Bounds on the magnetization curve of the spin-3/2 Heisenberg antiferromagnet on the ruby lattice, J = (1, 1)

Spins 3/2 sit on the infinite ruby lattice (3.4.6.4). Its 2D cell has six sites (A1 to A6), and A4(0,1) is A4 shifted by (0,1) cells. Each cell's twelve bonds form two symmetry classes:
class 1, J₁ = 1: A1–A3, A1–A6, A2–A4, A2–A5, A3–A6, A4–A5 (making triangles)
class 2, J₂ = 1: A1–A2, A1–A4(0,1), A2–A3(−1,0), A3–A5(0,1), A4–A6(−1,0), A5–A6 (making hexagons)
H = Σ J Sᵢ·Sⱼ − h Σ Sᶻᵢ counts each bond once, with ħ = 1. Bound the ground-state energy per site e at every h ≥ 0, and the field h* at which all spins become polarized.

Decimal bounds and ranges are rounded outwards (lower ends down, upper ends up). Gaps come from the rounded bounds.

Let c₁, c₂ be the mean of ⟨S·S⟩ over each class, and m that of ⟨Sᶻ⟩. Then e = c₁ + c₂ − hm. A piece with total spin T has Tᶻ ≤ T, so any rising line under its levels, plotted against T, is an operator inequality in Tᶻ. Averaged over the piece's symmetry copies, it holds for these means in any state. S₁, S₂, … are a piece's spins as listed, and a sum of spins shares its letter with its quantum number.

The bond A1–A3 has levels −15/4, −11/4, −3/4, 9/4 at T = 0, 1, 2, 3, so c₁ ≥ max[−15/4, 2m − 15/4, 4m − 19/4, 6m − 27/4].
The bond A1–A2 likewise gives c₂ ≥ max[−15/4, 2m − 15/4, 4m − 19/4, 6m − 27/4].
(a) On the triangle {A1, A3, A6}, T = S₁+S₂+S₃ gives S₁·S₂ + S₁·S₃ + S₂·S₃ = (1/2)T(T+1) − 45/8. Its lowest level for each T is −21/4, −15/4, −5/4, 9/4, 27/4 at T = 1/2, 3/2, 5/2, 7/2, 9/2, and Tᶻ averages to 3m. So
  3c₁ ≥ max[−21/4, (9/2)m − 6, (15/2)m − 15/2, (21/2)m − 10, (27/2)m − 27/2].
(b) On the two-arm star {A1, A2, A4(0,1)}, K = S₂+S₃ and T = S₁+K give S₁·K = (1/2)T(T+1) − (1/2)K(K+1) − 15/8. Its lowest level for each T is −9/2, −6, −7/2, 0, 9/2 at T = 1/2, 3/2, 5/2, 7/2, 9/2, and Tᶻ averages to 3m. So
  2c₂ ≥ max[−6, (15/2)m − 39/4, (21/2)m − 49/4, (27/2)m − 63/4].
(c) On the 5-site piece {A1, A2, A4(0,1), A3, A6}, K = S₄+S₅, L = S₂+S₃+K and T = S₁+L give 4S₁·L + 3S₄·S₅ = 2T(T+1) − 2L(L+1) + (3/2)K(K+1) − 75/4. Its lowest level for each T is −117/4, −141/4, −153/4, −153/4, −141/4, −53/4, 51/4, 171/4 at T = 1/2, 3/2, 5/2, 7/2, 9/2, 11/2, 13/2, 15/2, and Tᶻ averages to 5m. So
  11c₁ + 8c₂ ≥ max[−153/4, 15m − 195/4, 110m − 537/4, 130m − 625/4, 150m − 729/4].

Minimizing e under these, with c₁ ≤ 9/4, c₂ ≤ 9/4 and |m| ≤ 3/2, gives a broken line:
h | optimal c₁, c₂ | optimal m | e ≥
0 to 6/11 | −57/44, −3 | 3/8 | −189/44 − (3/8)h
6/11 to 7/2 | −71/52, −151/52 | 11/26 | −111/26 − (11/26)h
7/2 to 13/2 | −5/4, −11/4 | 1/2 | −4 − (1/2)h
13/2 to 15/2 | −5/12, −17/12 | 5/6 | −11/6 − (5/6)h
15/2 to 19/2 | 1/6, −3/4 | 1 | −7/12 − h
19/2 to 21/2 | 3/4, 1/4 | 7/6 | 1 − (7/6)h
above 21/2 | 9/4, 9/4 | 3/2 | 9/2 − (3/2)h
As e is concave in h, and its slope is at least −3/2, only the corners need proof, each by a positive combination of the inequalities. For example:
  h = 0: e = (3/11)c₂ + (1/11)(11c₁ + 8c₂) ≥ −9/11 − 153/44 = −189/44
  h = 13/2: e = (c₂ − 4m) + (1/2)(2c₁ − 5m) ≥ −19/4 − 5/2 = −29/4
  h = 21/2: e = (c₂ − 6m) + (1/2)(2c₁ − 9m) ≥ −27/4 − 9/2 = −45/4

Trial states give upper bounds. In the cone state the spins have azimuth 0° at A1, 180° at A2, 120° at A3, 300° at A4, 60° at A5, 240° at A6, advancing by 120° and 240° per cell along the axes, and one polar angle θ. So e ≤ −(27/8) sin²θ + (9/2) cos²θ − (3/2)h cos θ, which is least at cos θ = (2/21)h, up to 1.
State 1 has all spins up: c₁ = 9/4, c₂ = 9/4 and m = 3/2, so e ≤ 9/2 − (3/2)h.

The pieces are added one at a time below. Gaps are relative to 3.375, the size of the trial energy at h = 0. The last column is what the inequalities allow once e is at most the trial energy, before that is rounded.
h | e ≥ from bonds | with (a) | with (b) | with (c) | e ≤ | gap | m over its saturated value
0 | −7.500 | −5.500 | −4.750 | −4.296 | −3.375 (cone) | 27% | ≤ 0.40
2 | −7.500 | −5.500 | −5.188 | −5.116 | −3.660 (cone) | 43% | ≤ 0.54
4 | −7.500 | −6.000 | −6.000 | −6.000 | −4.517 (cone) | 44% | 0.03 to 0.68
6 | −8.500 | −7.000 | −7.000 | −7.000 | −5.946 (cone) | 31% | 0.18 to 0.79
8 | −9.500 | −8.584 | −8.584 | −8.584 | −7.946 (cone) | 19% | 0.32 to 0.89
10 | −11.500 | −10.667 | −10.667 | −10.667 | −10.517 (cone) | 4.4% | 0.64 to 0.98

Above h = 21/2 the lower bound equals the polarized state's energy, so h* ≤ 21/2 = 10.5. The cone is lower than that state up to h = 21/2. So h* = 21/2 exactly.